Local energies of the spin-1 Ising–Heisenberg chain of linked triangles with rhombic anisotropy

Each cell n ∈ ℤ has spins aₙ, bₙ and cₙ of length 1 (ħ = 1), and

H = Σₙ [aᶻₙbᶻₙ + bᶻₙcᶻₙ + aᶻₙcᶻₙ + 0.75 cₙ·aₙ₊₁ − 0.5 [(aˣₙ)² − (aʸₙ)² + (bˣₙ)² − (bʸₙ)² + (cˣₙ)² − (cʸₙ)²]].

Bound the ground-state energy per cell, e, by Barta's inequality with Jastrow functions.

Bounds are rounded outwards (lower ones down, upper ones and ⟨H⟩ up). Gaps come from the printed bounds.

Turning every aₙ by π about z leaves no positive off-diagonal element. The ground state is then nonnegative, so for any ψ > 0, e is an average of the local energy Hψ/ψ per cell over configurations, and at least its minimum. For spins of length s and z component m, put ψ = φ Π √binomial(2s, s + m). A step from m to m ± 1 then contributes s ∓ m in place of a square root. A pattern lists the sites in the order a₁, b₁, c₁, a₂, … and repeats. In patterns, +, 0 and − are m = 1, 0 and −1.

For φ = 1 the local energy is 2.25 on +++, −0.75 on ++0, −4.75 on ++−, 0.75 on +0+, −4.25 on +0− and −2.75 on +−0, and a search of all patterns finds nothing lower than −4.75.

For φ = Πₙ u^((aᶻₙ)² + (cᶻₙ)²), lowering cᶻₙ and raising aᶻₙ₊₁ multiplies φ by u^(−2cᶻₙ + 2aᶻₙ₊₁ + 2); lowering aᶻₙ twice, by 1; lowering bᶻₙ twice, by 1; lowering cᶻₙ twice, by 1 (with the values before the move).

pattern | local energy | at u = 5/3
+++ | 2.25 | 2.2500
++0 | −0.75 | −0.7500
++− | −3.25 − 1.5u⁻² | −3.7900
+0+ | 0.75 | 0.7500
+0− | −2.75 − 1.5u⁻² | −3.2900
+−00+− | −2.375 − 0.75u⁻² − 0.375u² | −3.6867

Each piece of the local energy depends on at most three consecutive spins, so a configuration is a path through overlapping words, and the lowest is a cycle. The table shows a few, including the lowest from a search of them all, the pattern ++−, so e ≥ −3.79.

For φ = Πₙ u^((aᶻₙ)² + (cᶻₙ)²) v^(aᶻₙbᶻₙ + bᶻₙcᶻₙ) w^(cᶻₙaᶻₙ₊₁), lowering cᶻₙ and raising aᶻₙ₊₁ multiplies φ by u^(−2cᶻₙ + 2aᶻₙ₊₁ + 2) v^(−bᶻₙ + bᶻₙ₊₁) w^(cᶻₙ − aᶻₙ₊₁ − 1); lowering aᶻₙ twice, by v^(−2bᶻₙ) w^(−2cᶻₙ₋₁); lowering bᶻₙ twice, by v^(−2aᶻₙ − 2cᶻₙ); lowering cᶻₙ twice, by v^(−2bᶻₙ) w^(−2aᶻₙ₊₁).

pattern | local energy | at u = 4/3, v = 14/15, w = 2/3
+++ | 3.75 − 0.5v⁻⁴ − v⁻²w⁻² | 0.5082
++0 | 0.25 − v⁻² | −0.8980
++− | −2.25 − 1.5u⁻²w − 0.5(v⁻²w² + v²w²) | −3.2612
+0+ | 1.75 − w⁻² | −0.5000
++−+−− | −2.25 − 0.75(u⁻²v⁻²w + u⁻²v²w) − 0.5(v⁻²w² + v²w²) | −3.26655
+−00+− | −1.375 − 0.75u⁻²v²w − 0.5(v² + v²w²) − 0.1875(u²v⁻²w⁻¹ + u²v²w⁻¹) | −3.2587

With words of four spins, the search finds no cycle below the pattern ++−+−−, so e ≥ −3.2666.

For φ = Πₙ u^((aᶻₙ)² + (cᶻₙ)²) v^(aᶻₙbᶻₙ + bᶻₙcᶻₙ) w^(aᶻₙcᶻₙ) t^(cᶻₙaᶻₙ₊₁), lowering cᶻₙ and raising aᶻₙ₊₁ multiplies φ by u^(−2cᶻₙ + 2aᶻₙ₊₁ + 2) v^(−bᶻₙ + bᶻₙ₊₁) w^(−aᶻₙ + cᶻₙ₊₁) t^(cᶻₙ − aᶻₙ₊₁ − 1); lowering aᶻₙ twice, by v^(−2bᶻₙ) w^(−2cᶻₙ) t^(−2cᶻₙ₋₁); lowering bᶻₙ twice, by v^(−2aᶻₙ − 2cᶻₙ); lowering cᶻₙ twice, by v^(−2bᶻₙ) w^(−2aᶻₙ) t^(−2aᶻₙ₊₁).

pattern | local energy | at u = 4/3, v = 4/5, w = 4/5, t = 2/3
+++ | 3.75 − 0.5v⁻⁴ − v⁻²w⁻²t⁻² | −2.9639
++0 | 1 − v⁻² − 0.75w | −1.1625
++− | −2.25 − 1.5u⁻²w²t − 0.5(v⁻²w²t² + v²w²t²) | −2.9232
+0+ | 1.75 − w⁻²t⁻² | −1.7656
++++−+ | 1.75 − 0.25(v⁻⁴ + v⁴) − 0.5(v⁻²w⁻²t⁻² + v²w⁻²t⁻²) | −2.8343
++−+−− | −2.25 − 0.75(u⁻²v⁻²w²t + u⁻²v²w²t) − 0.5(v⁻²w²t² + v²w²t²) | −2.9597
+−00+− | −1.375 − 0.75u⁻²v²t − 0.5(v² + v²t²) − 0.1875(u²v⁻²w²t⁻¹ + u²v²w⁻²t⁻¹) | −3.01722

With words of six spins, the search finds no cycle below the pattern +−00+−, so e ≥ −3.0173.

A matrix-product state of bond dimension 32 gives e ≤ −2.814. Each row below optimizes one factor for every product of z components of its type and of even degree. Distances count places in the order above. The factors printed above were simplified, so a row of the same type can do better. A gap is the distance to −2.814 as a fraction of |e| ≈ 2.814.

products | factors | e ≥ | gap | some lowest patterns | ⟨H⟩ in ψ | time
one site | 3 | −3.75001 | 33% | ++−, −−+, +−00+− | −1.562 | 0.01 s
pairs, distance ≤ 1 | 6 | −3.256 | 16% | ++−+−−, +−00+−, 0−+−+0 | −1.901 | 0.02 s
pairs, distance ≤ 2 | 9 | −2.961 | 5.2% | −+−, ++++−+, ++−+−− | −2.125 | 0.04 s
pairs, distance ≤ 3 | 12 | −2.909 | 3.4% | ++−−−+, +−−−++, ++++−−++−−−− | −2.140 | 0.3 s
degree ≤ 4, distance ≤ 1 | 9 | −3.256 | 16% | 0−+−+0, −++−−+, ++−+−−−−+−++ | −1.961 | 0.03 s
degree ≤ 4, distance ≤ 2 | 24 | −2.941 | 4.5% | +−+, −+−, ++++−+ | −2.186 | 0.09 s

So local energies and that state give −2.909 ≤ e ≤ −2.814. The lower bound comes from the optimized factors of the row “pairs, distance ≤ 3”, by a separate certificate that is not printed. For comparison, locally translation-invariant density matrices on five spins give e ≥ −2.862 (0.2 s), a gap of 0.048, which is 2.0 times narrower than the 0.095 of local energies. Altogether, with those density matrices, −2.862 ≤ e ≤ −2.814.